Charge transfer with three strictly correlated electrons on 8 sites of a square lattice

A finite lattice model has three electrons, at most one per site. The sites are A (0,0), B (1,0), C (2,0), D (1,1), E (2,1), F (0,2), G (1,2), H (2,2):

  A B C
    D E
  F G H

The Coulomb pair energy 100/r is rounded to w = 100, 71, 50, 45, 35 at squared distances r² = 1, 2, 4, 5, 8. For 0 ≤ x ≤ 0.6 the mean occupations are ρ = A 0.05 + x, B 0.4, C 0.15 + x, D 1 − x, E 0.6 − x, F 0.15, G 0.4, H 0.25. A plan is a mixture of configurations (lists of occupied sites) with these means, and V(x) is the least mean repulsion of any plan.

The pair energies are
    B   C   D   E  F   G   H
A 100  50  71  45 50  45  35
B     100 100  71 45  50  45
C          71 100 35  45  50
D             100 71 100  71
E                 45  71 100
F                    100  50
G                        100

Lower bounds. For a potential u on the sites, let c be the least of repulsion minus summed u over the 56 configurations. Averaging over a plan gives V(x) ≥ c + Σ u_i ρ_i(x), a line of slope u_A + u_C − u_D − u_E. Each u below is optimal at the stated x, and a configuration that attains c is in brackets.
1. At x = 0, u = (0, 55, 31, 134, 86, 0, 55, 31) has c = 216 − 220 = −4 (ADE) and Σuρ = 242 − 189x, so V ≥ 238 − 189x.
2. At x = 0.6, u = (40, 95, 50, 76, 40, 0, 24, 19) has c = 180 − 154 = 26 (ABH) and Σuρ = 161.85 − 26x, so V ≥ 187.85 − 26x.
3. Lines 1 and 2 cross at x ≈ 0.31, where u = (15, 54, 30, 91, 43, 0, 39, 15) has c = 192 − 136 = 56 (ACD) and Σuρ = 163 − 89x, so V ≥ 219 − 89x.
4. Lines 1 and 3 cross at x = 0.19, where u = (0, 39, 15, 102, 54, 0, 39, 15) has c = 216 − 156 = 60 (ADE) and Σuρ = 171.6 − 141x, so V ≥ 231.6 − 141x.
5. Lines 2 and 3 cross at x ≈ 0.49, where u = (15, 70, 46, 83, 43, 0, 31, 15) has c = 192 − 144 = 48 (ACD) and Σuρ = 160.6 − 65x, so V ≥ 208.6 − 65x.
6. Lines 1 and 4 cross at x ≈ 0.13, where u = (0, 55, 31, 118, 70, 0, 39, 15) has c = 216 − 188 = 28 (ADE) and Σuρ = 206 − 157x, so V ≥ 234 − 157x.
7. Lines 3 and 4 cross at x ≈ 0.24, where u = (15, 54, 30, 102, 54, 0, 39, 15) has c = 192 − 147 = 45 (ACD) and Σuρ = 180.6 − 111x, so V ≥ 225.6 − 111x.
8. Lines 3 and 5 cross at x ≈ 0.43, where u = (15, 54, 30, 83, 43, 0, 31, 15) has c = 192 − 128 = 64 (ACD) and Σuρ = 151.8 − 81x, so V ≥ 215.8 − 81x.
9. Lines 2 and 5 cross at x ≈ 0.53, where u = (15, 70, 46, 76, 36, 0, 24, 15) has c = 192 − 137 = 55 (ACD) and Σuρ = 146.6 − 51x, so V ≥ 201.6 − 51x.

Upper bounds. At both ends, and wherever the highest line changes, a plan attains it:
x = 0: 0.25 BDH + 0.25 DEG + 0.15 BDE + 0.15 CDG + 0.15 DEF + 0.05 ADE costs 0.25·216 + 0.25·271 + 0.15·271 + 0.15·216 + 0.15·216 + 0.05·216 = 238.
Lines 1 and 6, x = 4/32 = 0.125: 0.275 CDG + 0.25 BDH + 0.175 ADE + 0.15 DEF + 0.125 BEG + 0.025 BDE costs 0.275·216 + 0.25·216 + 0.175·216 + 0.15·216 + 0.125·192 + 0.025·271 = 214.375.
Lines 6 and 4, x = 2.4/16 = 0.15: 0.25 BDH + 0.25 CDG + 0.2 ADE + 0.15 BEG + 0.1 DEF + 0.05 CDF costs 0.25·216 + 0.25·216 + 0.2·216 + 0.15·192 + 0.1·216 + 0.05·177 = 210.45.
Lines 4 and 7, x = 6/30 = 0.2: 0.2 ADE + 0.2 BDH + 0.2 BEG + 0.2 CDG + 0.15 CDF + 0.05 ADH costs 0.2·216 + 0.2·216 + 0.2·192 + 0.2·216 + 0.15·177 + 0.05·177 = 203.4.
Lines 7 and 3, x = 6.6/22 = 0.3: 0.3 BEG + 0.2 ACD + 0.15 ADH + 0.15 CDF + 0.1 BDH + 0.1 CDG costs 0.3·192 + 0.2·192 + 0.15·177 + 0.15·177 + 0.1·216 + 0.1·216 = 192.3.
Lines 3 and 8, x = 3.2/8 = 0.4: 0.2 ACD + 0.2 ACG + 0.2 BDH + 0.2 BEG + 0.15 CDF + 0.05 ADH costs 0.2·192 + 0.2·140 + 0.2·216 + 0.2·192 + 0.15·177 + 0.05·177 = 183.4.
Lines 8 and 5, x = 7.2/16 = 0.45: 0.3 ACG + 0.25 BDH + 0.2 ACD + 0.1 BEG + 0.1 CDF + 0.05 BEF costs 0.3·140 + 0.25·216 + 0.2·192 + 0.1·192 + 0.1·177 + 0.05·161 = 179.35.
Lines 5 and 9, x = 7/14 = 0.5: 0.35 ACG + 0.25 BDH + 0.2 ACD + 0.1 BEF + 0.05 BCG + 0.05 CDF costs 0.35·140 + 0.25·216 + 0.2·192 + 0.1·161 + 0.05·195 + 0.05·177 = 176.1.
Lines 9 and 2, x = 13.75/25 = 0.55: 0.3 ACD + 0.3 ACG + 0.15 BDH + 0.1 BCG + 0.1 BFH + 0.05 BEF costs 0.3·192 + 0.3·140 + 0.15·216 + 0.1·195 + 0.1·140 + 0.05·161 = 173.55.
x = 0.6: 0.35 ACD + 0.25 ACG + 0.15 BCG + 0.15 BFH + 0.05 ABH + 0.05 BDH costs 0.35·192 + 0.25·140 + 0.15·195 + 0.15·140 + 0.05·180 + 0.05·216 = 172.25.
Mixing neighbouring plans attains it in between, so V is exact throughout. Its greatest sag below its end-to-end chord is 12.83, and relative to that the largest gap was 92% with 2 lines, 21% with 3, 11% with 4, 9.9% with 5 or 6 and 3.5% with 7 or 8.

At a kink two potentials are optimal, so their difference stops a combination of counts n from fluctuating:
x | slope | in every optimal plan
0.125 | −189 → −157 | n(ABCF) = 1
0.15 | −157 → −141 | n(AFGH) = 1
0.2 | −141 → −111 | n(ABC) = 1
0.3 | −111 → −89 | n(DE) = 1
0.4 | −89 → −81 | n(DG) = 1
0.45 | −81 → −65 | n(BC) = 1
0.5 | −65 → −51 | n(DEG) = 1
0.55 | −51 → −26 | 25n(AB) + 4n(CEH) = 29
For any bias b between −189 and −157, V(x) − bx is least at x = 0.125.